Cutting a C₂₁H₁₅ cation with four hexagons into fragments: lower bounds in the Hubbard model

The neutral parent is C₂₁H₁₅, with the SMILES [CH2]c1cc2c3ccccc3ccc2c2cccc(C=C)c12. Its 21 carbons, numbered in that order, have one π orbital each, and the 24 bonds are 1–2–…–20, 2–21, 4–13, 5–10, 14–21 and 18–21. The Hamiltonian is H = −t Σ hᵢⱼ + U Σ nᵢ↑nᵢ↓, where hᵢⱼ = Σσ (c†ᵢσ cⱼσ + h.c.) hops along a bond. Here t = 1 and U = 4, so energies are in units of t.

We bound E₀, the lowest energy of this finite lattice model with 20 π electrons, using interacting pieces of at most six atoms.

Bounds are rounded outwards (lower ones down, upper ones up), unless marked “about”. Gaps and percentages come from the printed numbers.

From above, the best determinant found, with Sᶻ = 1, gives −11.895 and a matrix-product state of bond dimension 300 gives E₀ ≤ −14.785, with a hopping energy of −23.3. For a lower bound, put xᵢ = nᵢ − 1 and qᵢ = xᵢ²/2. Since Σxᵢ = −1, the on-site terms equal 4Σqᵢ − 2, and any multiple μ(Σxᵢ + 1) can be subtracted. If H is cut into pieces, E₀ is at least the sum of their lowest eigenvalues, each taken over all electron numbers N and spins S (Anderson's bound).

Start with the bonds. Each term is shared equally among those of the 24 pieces that contain it. Here μ = −2.4, which leaves a constant of 0.4. Like pieces share a row.

piece | how many | N, S | energy ≥
−h₁₂ + 4q₁ + (4/3)q₂ + 2.4x₁ + 0.8x₂ | 1 | 1, 1/2 | −1.276
−h₂₃ + (4/3)q₂ + 2q₃ + 0.8x₂ + 1.2x₃ | 9 | 2, 0 | −1.350
−h₂,₂₁ + (4/3)(q₂ + q₂₁) + 0.8(x₂ + x₂₁) | 7 | 2, 0 | −1.442
−h₆₇ + 2(q₆ + q₇) + 1.2(x₆ + x₇) | 6 | 2, 0 | −1.237
−h₁₉,₂₀ + 2q₁₉ + 4q₂₀ + 1.2x₁₉ + 2.4x₂₀ | 1 | 1, 1/2 | −1.305

So E₀ ≥ 0.4 − 1.276 − 9×1.350 − 7×1.442 − 6×1.237 − 1.305 = −31.847. The pieces' ground states disagree: ⟨q₁₉⟩ is 0.158 in {18, 19} but 0.225 in {19, 20} (the trial state has 0.100). Moving a little of a term to the piece where it contributes the higher energy raises the sum.

The next table tunes the shares, then adds a free-electron piece that spans the whole graph (its minimum is −Σ|one-electron levels|), and then lets overlapping pieces trade terms Sᵢ·Sⱼ, xᵢxⱼ and longer hops that cancel in the sum. Each entry has its own tuned μ. A piece that lies inside a larger one is dropped. A linking piece is a bond that those rings miss, with its neighbours if that makes at most six.

pieces | how many | atoms in each | equal | tuned | free piece | trades | gap/hopping energy | seconds
bonds | 24 | 2 | −31.79 | −31.51 | −23.97 | −23.97 | 39% | 2.9
stars (an atom and its neighbours) | 19 | 3–4 | −19.61 | −17.91 | −17.91 | −17.81 | 13% | 4.3
connected triples | 35 | 3 | −21.97 | −20.63 | −19.93 | −19.64 | 21% | 7.9
hexagons with linking pieces | 6 | 4–6 | −18.43 | −17.93 | −17.64 | −17.41 | 11% | 11
connected sets of four | 60 | 4 | −21.90 | −17.51 | −17.51 | −17.13 | 10% | 100
bonds with all their neighbours | 22 | 4–6 | −19.43 | −17.01 | −17.01 | −16.52 | 7.4% | 62

For the bonds with all their neighbours, the three steps remove 52%, 0% and 11% of the equal shares' gap. The connected sets of four end above the hexagons with linking pieces, although the latter have up to six atoms. Without the free piece, the tuned bonds do worse than simply dropping U, which gives about −28.46.

Here is a whole certificate on the hexagons with linking pieces, with the shares from the column “free piece” rounded. Here μ = −1.2, which leaves a constant of −0.8. A piece's slack is its mean in the trial state less its bound.

piece | copies | N, S | energy ≥ | slack
−h₁₂ − 0.6h₂₃ − 0.7h₂,₂₁ + 4q₁ + 3.3q₂ + 0.7q₃ + 0.8q₂₁ + 1.2x₁ + 0.9x₂ + 0.2(x₃ + x₂₁) | 1 | 4, 1 | −1.509 | 0.207
−0.4h₂₃ − 0.2h₂,₂₁ − 0.7h₃₄ − 0.3(h₄,₁₃ + h₁₄,₂₁) − 0.5h₁₃,₁₄ + 0.7q₂ + 3.3q₃ + 2.3q₄ + 1.8(q₁₃ + q₁₄) + 0.9q₂₁ + 0.3(x₂ + x₂₁) + x₃ + 0.5x₄ + 0.4(x₁₃ + x₁₄) | 1 | 5, 1/2 | −1.486 | 0.579
−0.5h₄₅ − 0.4(h₄,₁₃ + h₅,₁₀) − 0.8(h₁₀,₁₁ + h₁₂,₁₃) − 0.9h₁₁,₁₂ + 1.7(q₄ + q₅) + 2q₁₀ + 4(q₁₁ + q₁₂) + 2.2q₁₃ + 0.7x₄ + 0.6(x₅ + x₁₀) + 1.2(x₁₁ + x₁₂) + 0.8x₁₃ | 1 | 6, 0 | −2.376 | 0.570
−0.8h₅₆ − 0.4h₅,₁₀ − (h₆₇ + h₇₈ + h₈₉) − 0.9h₉,₁₀ + 2.3q₅ + 4(q₆ + q₇ + q₈ + q₉) + 2q₁₀ + 0.6(x₅ + x₁₀) + 1.2(x₆ + x₇ + x₈ + x₉) | 1 | 6, 0 | −3.220 | 0.302
−0.7h₁₄,₁₅ − 0.5(h₁₄,₂₁ + h₁₈,₂₁) − (h₁₅,₁₆ + h₁₆,₁₇) − 0.6h₁₇,₁₈ + 2.2q₁₄ + 4(q₁₅ + q₁₆) + 3.4q₁₇ + 1.4q₁₈ + 1.6q₂₁ + 0.8x₁₄ + 1.2(x₁₅ + x₁₆) + 1.1x₁₇ + 0.6x₁₈ + 0.5x₂₁ | 1 | 5, 1/2 | −2.765 | 0.293
−0.4h₁₇,₁₈ − (h₁₈,₁₉ + h₁₉,₂₀) − 0.5h₁₈,₂₁ + 0.6q₁₇ + 2.6q₁₈ + 4(q₁₉ + q₂₀) + 0.7q₂₁ + 0.1x₁₇ + 0.6x₁₈ + 1.2(x₁₉ + x₂₀) + 0.2x₂₁ | 1 | 4, 0 | −1.924 | 0.224
−0.1(h₂,₂₁ + h₉,₁₀ + h₁₁,₁₂) − 0.3(h₃₄ + h₄,₁₃ + h₁₄,₁₅) − 0.5(h₄₅ + h₁₃,₁₄) − 0.2(h₅₆ + h₅,₁₀ + h₁₀,₁₁ + h₁₂,₁₃ + h₁₄,₂₁) | 1 | free | −3.755 | 0.874

So E₀ ≥ −0.8 − 1.509 − 1.486 − 2.376 − 3.220 − 2.765 − 1.924 − 3.755 = −17.835. The slacks add up to 3.049, which is this certificate's gap up to rounding, and 29% of that lies in the free piece. The best entry in the table of all the cuts gives −16.52 ≤ E₀ ≤ −14.785.